Density-matrix bounds for the trimethylenemethane radical anion (C₄H₆⁻) as the C1–C2 bond stretches, (7e, 6o)

The model geometry is planar D3h, with these bond lengths in Å: C1–C2, C2–C3, C2–C4 1.40; C1–H1, C1–H2, C3–H3, C3–H4, C4–H5, C4–H6 1.08. Angle: H1–C1–C2 122°. From there C1–C2 is set to r = 1.2, 1.4, 1.7, 2, 2.4, 2.8 and 3.5 Å, the pieces moving rigidly. At each point H is the Coulomb Hamiltonian of 7 electrons in the 6 natural orbitals of a ²A₂ CASSCF/6-31G solution, with 12 inner orbitals (7 a₁, 5 b₂) kept full. The orbitals are instead those of ²B₂ at 2.8 and 3.5 Å. This finite model is defined by its integrals in double precision, and its lower bounds say nothing about the continuum.

Orbitals at 1.4 Å (C2v labels; main atomic weights):
1 (a₁): σ(C1–C2); C2 2p 38%, C1 2p 37%
2 (b₁): π(C1–C2); C1 2p 51%, C2 2p 40%
3 (b₁): mixed π; C3/C4 2p 63%, C1 2p 28%
4 (a₂): nonbonding π; C3/C4 2p 99%
5 (b₁): π*(C–C); C2 2p 51%, C3/C4 2p 28%
6 (a₁): σ*(C1–C2); C1 2p 28%, C2 2p 27%, C1 2s 23%

E(r) is H's lowest doublet eigenvalue, in millihartree (mEh) from −154.733 hartree. The correlation energy will mean its depth below Φ, the high-spin determinant of these orbitals with most weight in that state (or the lowest, where none has any). How do the lower bounds hold up along this path, and what do they prove about its shape?

Energy bounds are rounded outwards (lower ones down, upper ones up). The gaps and percentages that follow come from the printed numbers.

⟨H⟩ is linear in the one- and two-electron density matrices (the moments), so its minimum under conditions that every state obeys is a lower bound, here certified in interval arithmetic. The minimizing moments are called the optimum. With annihilators a, occupations n = a†a and their total N, ⟨B†B⟩ ≥ 0 for any linear combination B of monomials aa (D), a†a† (Q) or a†a (G). For aaa (T1) or a†aa (T2), the three-electron terms cancel in ⟨B†B + BB†⟩ ≥ 0. With S_z = S = 1/2, the sum rules are ⟨X(N↑ − 4)⟩ = ⟨X(N↓ − 3)⟩ = ⟨XS₊⟩ = 0 for X = 1 or a†a.

Full CI gives the trial state Ψ, which is numerically exact, so the gaps below are the lower bounds' own slack.
r | state | natural occupations | weight of Φ | correlation energy | E ≤
1.2 Å | ²A₂ | 1.99 1.99 1.94 1.00 0.07 0.01 | 0.94 | 49.4 | 5.712
1.4 Å | ²A₂ | 1.98 1.98 1.93 1.00 0.09 0.02 | 0.92 | 60.2 | −60.413
1.7 Å | ²A₂ | 1.98 1.96 1.91 1.00 0.11 0.04 | 0.90 | 73.0 | −32.560
2 Å | ²A₂ | 1.98 1.93 1.91 1.00 0.11 0.07 | 0.88 | 82.6 | 24.481
2.4 Å | ²A₂ | 1.98 1.90 1.86 1.00 0.14 0.11 | 0.85 | 95.4 | 85.980
2.8 Å | ²B₂ | 1.99 1.91 1.00 1.00 1.00 0.10 | < 0.01 | 159 | 82.866
3.5 Å | ²B₂ | 1.99 1.91 1.00 1.00 1.00 0.09 | < 0.01 | 129 | 86.368
At 2.8 Å and 3.5 Å, Φ is a poor reference. It may lie well above the Hartree–Fock determinant, which would make the relative gaps there look smaller.

Lower bounds, with each gap as a share of the correlation energy:
r | DQ | DQG | DQG+T1 | DQG+T1+T2
1.2 Å | −59.1 (131%) | 3.840 (3.8%) | 5.430 (0.57%) | 5.688 (0.049%)
1.4 Å | −148.9 (147%) | −63.28 (4.8%) | −60.916 (0.84%) | −60.482 (0.11%)
1.7 Å | −164.9 (181%) | −37.73 (7.1%) | −33.803 (1.7%) | −32.767 (0.28%)
2 Å | −157.7 (221%) | 15.80 (11%) | 21.69 (3.4%) | 24.103 (0.46%)
2.4 Å | −179 (278%) | 69.62 (17%) | 79.89 (6.4%) | 85.309 (0.70%)
2.8 Å | −213 (186%) | 75.63 (4.6%) | 80.07 (1.8%) | 82.767 (0.062%)
3.5 Å | −282 (286%) | 80.57 (4.5%) | 84.596 (1.4%) | 86.345 (0.018%)
mean seconds | 0.05 | 0.1 | 0.2 | 0.9

Next is the DQG optimum, uncertified. An eigenvalue is the least value of a condition's mean square over B with coefficients of norm 1 (– if above −10⁻⁵). At 2.4 Å another doublet is so close that the optimum may resemble a mixture of states.
r | DQG gap | largest difference from Ψ's occupations | T1 eigenvalue | T2 eigenvalue | gap closed by T1
1.2 Å | 1.872 | 0.014 | −0.0029 | −0.0050 | 85%
1.4 Å | 2.867 | 0.020 | −0.0049 | −0.0084 | 82%
1.7 Å | 5.17 | 0.038 | −0.0092 | −0.015 | 76%
2 Å | 8.681 | 0.10 | −0.016 | −0.028 | 68%
2.4 Å | 16.36 | 0.33 | −0.034 | −0.049 | 63%
2.8 Å | 7.236 | 0.026 | −0.016 | −0.025 | 61%
3.5 Å | 5.798 | 0.017 | −0.011 | −0.020 | 69%

At 1.4 Å, Ψ has the leading weights |222100⟩ 0.923, |221110⟩ 0.048, |220120⟩ 0.011 (digits are occupations of that point's natural orbitals, in order). The DQG optimum violates T1, for example on orbitals 3 [mixed π], 4 [nonbonding π] and 5 [π*(C–C)]. Take B₁ = a₄↓a₃↓a₃↑ and B₂ = a₅↑a₄↓a₃↓ (braces are anticommutators).
rounded mean of | Ψ | DQG
{B₁†, B₁} = n₃↑n₃↓n₄↓ + (1−n₃↑)(1−n₃↓)(1−n₄↓) = 1 − n₃↑ − n₃↓ − n₄↓ + n₃↑n₃↓ + n₃↑n₄↓ + n₃↓n₄↓ | 0.0116 | 0.0126
{B₂†, B₂} = n₃↓n₄↓n₅↑ + (1−n₃↓)(1−n₄↓)(1−n₅↑) | 0.0084 | 0.0051
{B₁†, B₂} = [n₃↓n₄↓ − (1−n₃↓)(1−n₄↓)]a†₃↑a₅↑ = −(1 − n₃↓ − n₄↓)a†₃↑a₅↑ | −0.0092 | −0.0116
In the last column the cross term's size exceeds the Cauchy–Schwarz limit √(0.0126×0.0051) = 0.0080. For B = B₁ + B₂, ⟨B†B + BB†⟩ = 0.0126 + 0.0051 − 2×0.0116 = −0.0055, against 0.0016 in Ψ. Alone, this 2×2 block gives E ≥ −63.10, closing 6.3% of the gap.

That optimum also violates T2, for example on orbitals 2 [π(C1–C2)], 3 [mixed π] and 5 [π*(C–C)]. Take B₁ = a†₃↑a₅↓a₂↓ and B₂ = a†₅↑a₅↓a₂↓.
rounded mean of | Ψ | DQG
{B₁†, B₁} = n₂↓(1−n₃↑)n₅↓ + (1−n₂↓)n₃↑(1−n₅↓) = n₃↑ − n₂↓n₃↑ + n₂↓n₅↓ − n₃↑n₅↓ | 0.0120 | 0.0130
{B₂†, B₂} = n₂↓(1−n₅↑)n₅↓ + (1−n₂↓)n₅↑(1−n₅↓) | 0.0088 | 0.0055
{B₁†, B₂} = −[n₂↓n₅↓ − (1−n₂↓)(1−n₅↓)]a†₅↑a₃↑ = (1 − n₂↓ − n₅↓)a†₅↑a₃↑ | −0.0092 | −0.0117
In the last column the cross term's size exceeds the Cauchy–Schwarz limit √(0.0130×0.0055) = 0.0085. For B = B₁ + B₂, ⟨B†B + BB†⟩ = 0.0130 + 0.0055 − 2×0.0117 = −0.0049, against 0.0024 in Ψ. Alone, this 2×2 block gives E ≥ −63.15, closing 4.5% of the gap.

At 2.4 Å, where the DQG gap is largest in mEh, Ψ has the leading weights |222100⟩ 0.848, |220120⟩ 0.056, |212101⟩ 0.054. The DQG optimum violates T1, for example on orbitals 2 [π(C2–C3, C2–C4)], 4 [nonbonding π] and 6 [π*(C2–C3, C2–C4)]. For B = a₆↓a₄↓a₂↓, {B†, B} = n₂↓n₄↓n₆↓ + (1−n₂↓)(1−n₄↓)(1−n₆↓) = 1 − n₂↓ − n₄↓ − n₆↓ + n₂↓n₄↓ + n₂↓n₆↓ + n₄↓n₆↓ has the mean 0.002 in Ψ, but −0.017 in that optimum. Alone, this inequality gives E ≥ 69.95, closing 2.0% of the gap.

That optimum also violates T2, for example on orbitals 1 [C1 2pπ], 4 [nonbonding π] and 6 [π*(C2–C3, C2–C4)]. For B = a†₁↓a₆↑a₄↑, {B†, B} = (1−n₁↓)n₄↑n₆↑ + n₁↓(1−n₄↑)(1−n₆↑) = n₁↓ − n₁↓n₄↑ − n₁↓n₆↑ + n₄↑n₆↑ has the mean 0.001 in Ψ, but −0.022 in that optimum. Alone, this inequality gives E ≥ 69.85, closing 1.4% of the gap.

At 3.5 Å, Ψ has the leading weights |221110⟩ 0.929, |211111⟩ 0.052, |201112⟩ 0.016. The DQG optimum violates T1, for example on orbitals 3 [on C1] and 4 [C1 2pπ]. For B = a₄↓a₄↑a₃↓, {B†, B} = n₃↓n₄↑n₄↓ + (1−n₃↓)(1−n₄↑)(1−n₄↓) = 1 − n₃↓ − n₄↑ − n₄↓ + n₃↓n₄↑ + n₃↓n₄↓ + n₄↑n₄↓ has the rounded mean 0.000 in Ψ, but −0.008 in that optimum. Alone, this inequality, the better of two tried, gives E ≥ 80.71, closing 2.4% of the gap.

One point's lower bound and another's upper bound enclose E(3.5 Å) − E(1.4 Å), which the trial energies put at 146.781.
conditions | at least | at most | width over that
DQG | 80.57 − (−60.413) = 140.983 | 86.368 − (−63.28) = 149.648 | 5.9%
DQG+T1 | 84.596 − (−60.413) = 145.009 | 86.368 − (−60.916) = 147.284 | 1.5%
DQG+T1+T2 | 86.345 − (−60.413) = 146.758 | 86.368 − (−60.482) = 146.85 | 0.063%
DQG proves that 1.4 Å is the lowest of these points in this orbital space, whereas DQ cannot rule out 1.7 Å, 2 Å, 2.4 Å, 2.8 Å or 3.5 Å.